Classical Heisenberg spins on the centred rectangular lattice, with J₁, J₄ and J₅

The infinite centred rectangular lattice consists of the integer points (x, y) with x + y even, with metric R² = x² + 2y². Each site has a classical unit vector S in three dimensions, and H = Σ J Sᵢ·Sⱼ, counting each pair once, with couplings labelled by symmetry class.

class | R² | example | pairs per site
1 | 3 | (0,0) to (1,1) | 2
4 | 11 | (0,0) to (3,1) | 2
5 | 12 | (0,0) to (2,2) | 2

Bound the ground-state energy per site, E₀, for (J₁, J₄, J₅) = (−3, 1, −2), (5, −3, 5), (4, 1, 1) and (−8, −7, 7).

Decimal bounds are rounded outwards (lower ones down, upper ones up). The field that saturates the spins is rounded up, and gaps come from the printed bounds.

The Luttinger–Tisza method relaxes |S| = 1 on every site to ⟨|S|²⟩ = 1 on average. The energy is then a quadratic form in Fourier modes, so E₀ ≥ min λ(k), where λ is Λ = ½ Σ J e^(ik·r), summed over the separations r. Here k·r = ux + vy.
Λ = 2J₁ cos u cos v + 2J₄ cos 3u cos v + 2J₅ cos 2u cos 2v

Symmetric points of the zone give:
k₁ = (0°, 0°): 2J₁ + 2J₄ + 2J₅
k₂ = (90°, 90°): 2J₅
k₃ = (0°, 180°): 2J₅ − 2J₁ − 2J₄

For (−3, 1, −2), in terms of each class's mean C = ⟨Sᵢ·Sⱼ⟩, the energy per site is E = −6C₁ + 2C₄ − 4C₅ ≥ −12. A squared sum of the spins a, b, c, … of a cluster is never negative, and averaging it over the cluster's symmetry images constrains these means. Brackets give the classes of its pairs. Elaborate squares can do better than simple ones, but are listed only where they match the best bound from λ.
On the triangle a (1,−1), b (0,0), c (3,1) [ab in class 1; bc in 4; ac in 5], ⟨|2a − b − c|²⟩ = 6 − 4C₁ + 2C₄ − 4C₅, so L₁ = 3 − 2C₁ + C₄ − 2C₅ ≥ 0. So E + 8 = 2L₁ + 2(1 − C₁) ≥ 0.
In floating point, λ = −8, −4, 0 at the symmetric points. The least found is −8, at k₁.
Collinear spins at azimuth k·r on the site at r, with k = (0°, 0°), all at polar angle 90° (as whenever none is given), have C = (1, 1, 1) and E = −8. So E₀ = −8. Relative to the size of the upper bound, the gaps were 50% (bonds) and 0 (squares).

For (5, −3, 5), E = 10C₁ − 6C₄ + 10C₅ ≥ −26.
On the straight row a (0,0), b (1,1), c (2,2) [ab, bc in 1; ac in 5], L₂ = ⟨|a + b + c|²⟩ = 3 + 4C₁ + 2C₅ ≥ 0.
On the sites of L₁, ⟨|a − b + 2c|²⟩ = 6 − 2C₁ − 4C₄ + 4C₅, so L₃ = 3 − C₁ − 2C₄ + 2C₅ ≥ 0. So E + 17 = 3L₂ + 2L₃ + 2(1 − C₄) ≥ 0.
Here λ = 14, 10, 6 at the symmetric points. A numerical search suggests the line k = (q, 0). Along it, with t = cos q, λ = −24t³ + 20t² + 28t − 10, which is least at t = −0.4049. The least found is −16.4652, at k = (113.9°, 0°). A grid of N steps along each reciprocal period misses at most B(2π/N)²/8, where B sums bounds on Λ's second derivatives in those phases. With B = 80, the grids N = 8, 64, 8192 (refined only where needed, in interval arithmetic) have the least λ = −13.6569, −16.4412, −16.46517, and so prove E₀ ≥ −19.9, −16.538, −16.4652.
Coplanar spins with k = (113.9°, 0°) have C = (−0.40514, 0.94943, −0.67172) and E ≤ −16.4651. So −16.4652 ≤ E₀ ≤ −16.4651. The gaps were 58% (bonds), 3.2% (squares) and 0.00061% (Luttinger–Tisza, all from the grid and rounding). The lower bound used only ⟨|S|²⟩ = 1, so it holds for every mode. The uniform mode has eigenvalue 14, so at magnetization M, E ≥ −16.4652 + 30.4652M², and a field h ≥ 60.94, which adds −hM, saturates the spins.

For (4, 1, 1), E = 8C₁ + 2C₄ + 2C₅ ≥ −12.
On the sites of L₂, ⟨|a + 2b + c|²⟩ = 6 + 8C₁ + 2C₅, so L₄ = 3 + 4C₁ + C₅ ≥ 0. So E + 8 = 2L₄ + 2(1 + C₄) ≥ 0.
Here λ = 12, 2, −8 at the symmetric points. The least found is −8, at k₃.
Collinear spins with k = (0°, 180°) have C = (−1, −1, 1) and E = −8. So E₀ = −8. The gaps were 50% (bonds) and 0 (squares).

For (−8, −7, 7), E = −16C₁ − 14C₄ + 14C₅ ≥ −44.
On the sites of L₂, ⟨|2b − a − c|²⟩ = 6 − 8C₁ + 2C₅, so L₅ = 3 − 4C₁ + C₅ ≥ 0.
On the sites of L₁, ⟨|a − 2b + c|²⟩ = 6 − 4C₁ − 4C₄ + 2C₅, so L₆ = 3 − 2C₁ − 2C₄ + C₅ ≥ 0.
On the sites of L₁, L₇ = ⟨|a − b + c|²⟩ = 3 − 2C₁ − 2C₄ + 2C₅ ≥ 0. So E + 45/2 = (1/2)L₅ + (1/2)L₆ + (13/2)L₇ ≥ 0.
Here λ = −16, 14, 44 at the symmetric points. A numerical search suggests the line k = (0, q). Along it, with t = cos q, λ = 28t² − 30t − 14, which is least at t = 15/28, where it is −617/28. The least found is −22.0357, at k = (0°, 57.6°). With B = 142, the grids N = 8, 64, 8192 have the least λ = −21.2132, −22.0247, −22.0357, and so prove E₀ ≥ −32.2, −22.20, −22.0358.
Coplanar spins with k = (0°, 57.6°) have C = (0.535827, 0.535827, −0.425779) and E ≤ −22.0357. So −22.0358 ≤ E₀ ≤ −22.0357. The gaps were 99.7% (bonds), 2.1% (squares) and 0.00045% (Luttinger–Tisza, all from the grid and rounding).